Choosing moments to bound the energy of the dianion of bicyclo[3.1.0]hexatriene in the Hubbard model

The neutral parent is C₆H₄, with the SMILES C1=CC2=CC2=C1. Its six carbons, numbered in that order, have one π orbital each, and the seven bonds are 1–2–3–4–5–6, 1–6 and 3–5. The Hamiltonian is H = −t Σ hᵢⱼ + U Σ nᵢ↑nᵢ↓, where hᵢⱼ = Σσ (c†ᵢσ cⱼσ + h.c.) hops along a bond. Here t = 1 and U = 3, so energies are in units of t.

E₀ is the lowest energy of this finite lattice model with eight π electrons. Which of 10 families of constraints raise a lower bound on it most cheaply?

Bounds are rounded outwards (lower ones down, upper ones up). Unless stated otherwise, gaps and percentages come from the printed numbers.

The Hückel levels are −2.438, −1.139, −0.618, 0.820, 1.618 and 1.757, so eight free electrons close a shell below a gap of 0.798, at a total of −6.75. With the interaction, the best determinant found, which breaks spin symmetry with |n↑ − n↓| up to 0.58, gives E₀ ≤ 1.2684, and a numerical eigenvector of spin 0 over 225 determinants gives E₀ ≤ 0.7835. Their difference, 0.4849, serves as the correlation energy.

A ground state makes the matrix ⟨A†B⟩ positive semidefinite for A, B in any list of operators, and has ⟨A†(Σnᵢ − 8)⟩ = 0, so the least ⟨H⟩ under these conditions is a lower bound. The first list has 1, cᵢσ, nᵢ, nᵢ↑nᵢ↓, cᵢ↑cᵢ↓, the spins Sᵢ and their adjoints. Averaging over spin rotations and the symmetry (2↔6, 3↔5) leaves 69 unknown moments, and the bound is −0.7493. No state has the optimal moments found. They make atom 3 empty, single and double with probabilities p₀ = 0.000, p₁ = 0.891 and p₂ = 0.109, for which Cauchy–Schwarz limits √(⟨h₂₃⟩² + ⟨h₃₄⟩² + ⟨h₃₅⟩²) to √(8p₁)(√p₀ + √p₂) = 0.88, yet they have √(1.437² + 0.382² + 1.112²) = 1.86.

At atom 3 the equations of motion are
  [c₃↑, H] = −c₂↑ − c₄↑ − c₅↑ + 3n₃↓c₃↑,
  [n₃↓c₃↑, H] = 3n₃↓c₃↑ − (n₃↓c₂↑ − S⁻₃c₂↓ + c†₂↓c₃↑c₃↓) − (n₃↓c₄↑ − S⁻₃c₄↓ + c†₄↓c₃↑c₃↓) − (n₃↓c₅↑ − S⁻₃c₅↓ + c†₅↓c₃↑c₃↓).
They suggest some of these 10 candidates, each taken together with adjoints, spin-rotated images and i ↔ j:
- Hubbard operators: nᵢ↓cᵢ↑ on the 6 atoms
- bond hops: c†ᵢσ cⱼσ′ on the 7 bonds
- bond pairs: cᵢσ cⱼσ′ on the 7 bonds
- spin-dressed electrons: Sᶻᵢcⱼ↑ + S⁻ᵢcⱼ↓ on the 7 bonds
- pair-dressed holes: c†ⱼ↓cᵢ↑cᵢ↓ on the 7 bonds
- spin twists: Sᵢ×Sⱼ on the 7 bonds
- spin-dressed Hubbard operators: Sᶻᵢ(nⱼ↓ − ½)cⱼ↑ + S⁻ᵢ(nⱼ↑ − ½)cⱼ↓ on the 7 bonds
- distant spin dressings: Sᶻᵢcₖ↑ + S⁻ᵢcₖ↓ on the 7 pairs i, k two bonds apart
- distant charge dressings: nᵢcₖ↑ on the 7 pairs i, k two bonds apart
- two-site density matrices: ρ ⪰ 0 on the 7 bonds

Each round tries every candidate left. The table gives the share of the remaining gap that it closes, and in brackets the moments that it adds. Of those that close at least 2% and a third of the round's largest share, the best per added moment is kept. A row ends when its family is kept. We stop after six rounds. Figures for sets whose bounds aren't printed use unrounded values.

candidate | round 1 | round 2 | round 3 | round 4 | round 5 | round 6
Hubbard operators | 59% (25) | 39% (14)
bond hops | 72% (90) | 52% (83) | 39% (83) | 5% (68) | 4% (51) | 12% (51)
bond pairs | 23% (46) | 7% (39) | 4% (39) | 0% (33) | 0% (33) | 0.1% (33)
spin-dressed electrons | 0% (80) | 18% (69) | 70% (94)
pair-dressed holes | 48% (72) | 20% (65) | 10% (93) | 19% (138) | 24% (168) | 27% (221)
spin twists | 0% (12) | 0.2% (12) | <0.1% (12) | 0.2% (12) | 0% (12) | 0% (6)
spin-dressed Hubbard operators | 0% (94) | 9% (83) | 26% (94) | 30% (124) | 34% (185)
distant spin dressings | 0% (80) | 0.2% (80) | 13% (94) | 39% (134)
distant charge dressings | 0.3% (79) | 2% (79) | 7% (93) | 4% (156) | 10% (165) | 23% (212)
two-site density matrices | 43% (11)

round | added | moments | largest block | seconds for the kept set | E₀ ≥ | gap/correlation energy
1 | two-site density matrices | 80 | 8 | 0.09 | −0.0831 | 179%
2 | Hubbard operators | 94 | 8 | 0.1 | 0.2511 | 110%
3 | spin-dressed electrons | 188 | 15 | 0.1 | 0.6240 | 33%
4 | distant spin dressings | 322 | 22 | 0.3 | 0.6864 | 20%
5 | spin-dressed Hubbard operators | 507 | 29 | 0.7 | 0.7191 | 13%
6 | bond hops | 558 | 29 | 0.7 | 0.7267 | 12%

The spin-dressed electrons work together with the two-site density matrices: they raise the bound by under 0.001 in round 1, but by 0.154 in round 2. Once the two-site density matrices are in, the gain from pair-dressed holes falls from 0.734 to 0.175. Leaving one family out of the final set multiplies its gap by 1.02 (two-site density matrices), 4.9 (Hubbard operators), 4.3 (spin-dressed electrons), 1.78 (distant spin dressings), 1.65 (spin-dressed Hubbard operators) and 1.13 (bond hops).

Here are some uncertified moments of the optima found, beside the symmetry-averaged trial state's. Some spin correlations are left out.

moment | round 1 | round 2 | round 6 | trial state
⟨n₁⟩ | 1.347 | 1.371 | 1.426 | 1.466
⟨n₂⟩ | 1.374 | 1.362 | 1.314 | 1.303
⟨n₃⟩ | 1.177 | 1.253 | 1.216 | 1.188
⟨n₄⟩ | 1.552 | 1.399 | 1.514 | 1.551
⟨n₁↑n₁↓⟩ | 0.354 | 0.396 | 0.452 | 0.488
⟨n₂↑n₂↓⟩ | 0.400 | 0.394 | 0.361 | 0.355
⟨n₃↑n₃↓⟩ | 0.209 | 0.279 | 0.292 | 0.279
⟨n₄↑n₄↓⟩ | 0.552 | 0.406 | 0.520 | 0.556
⟨h₁₂⟩ | 1.067 | 0.994 | 0.883 | 0.826
⟨h₂₃⟩ | 1.120 | 1.088 | 1.189 | 1.261
⟨h₃₄⟩ | 0.478 | 0.653 | 0.568 | 0.535
⟨h₃₅⟩ | 1.125 | 0.724 | 0.827 | 0.907
⟨S₁·S₂⟩ | – | – | −0.079 | −0.054
⟨S₂·S₃⟩ | – | – | −0.262 | −0.281
⟨S₃·S₄⟩ | – | – | −0.008 | 0.006
⟨S₃·S₅⟩ | – | – | −0.108 | −0.110

The mean occupations per one-electron orbital, each rounded on its own, are:

level | round 1 | round 2 | round 6 | trial state
−2.438 | 1.988 | 1.998 | 1.973 | 1.965
−1.139 | 1.987 | 1.990 | 1.974 | 1.974
−0.618 | 1.991 | 1.984 | 1.917 | 1.906
0.820 | 1.765 | 1.421 | 1.690 | 1.816
1.618 | 0.246 | 0.456 | 0.251 | 0.124
1.757 | 0.023 | 0.152 | 0.195 | 0.214

With the multipliers checked in interval arithmetic, the families kept give 0.7267 ≤ E₀ ≤ 0.7835. For other values of U, here is the bracket with the first list and Hubbard operators, and the share of it that one more family closes.

U | 1 | 2 | 4 | 8 | 16
E₀ ≤ | −4.088 | −1.585 | 3.049 | 11.561 | 27.841
E₀ ≥ | −4.196 | −1.951 | 2.215 | 10.310 | 26.366
bond hops | 55% | 47% | 39% | 38% | 39%
bond pairs | 0% | 0% | 0% | 0% | 0%
spin-dressed electrons | 80% | 79% | 71% | 69% | 71%
pair-dressed holes | 34% | 20% | 8% | 3% | 1%
spin twists | 0% | 0% | 0% | 0% | 0%
spin-dressed Hubbard operators | 43% | 37% | 37% | 45% | 56%
distant spin dressings | 30% | 24% | 14% | 10% | 8%
distant charge dressings | 14% | 9% | 4% | 2% | 2%
two-site density matrices | 5% | 8% | 20% | 30% | 40%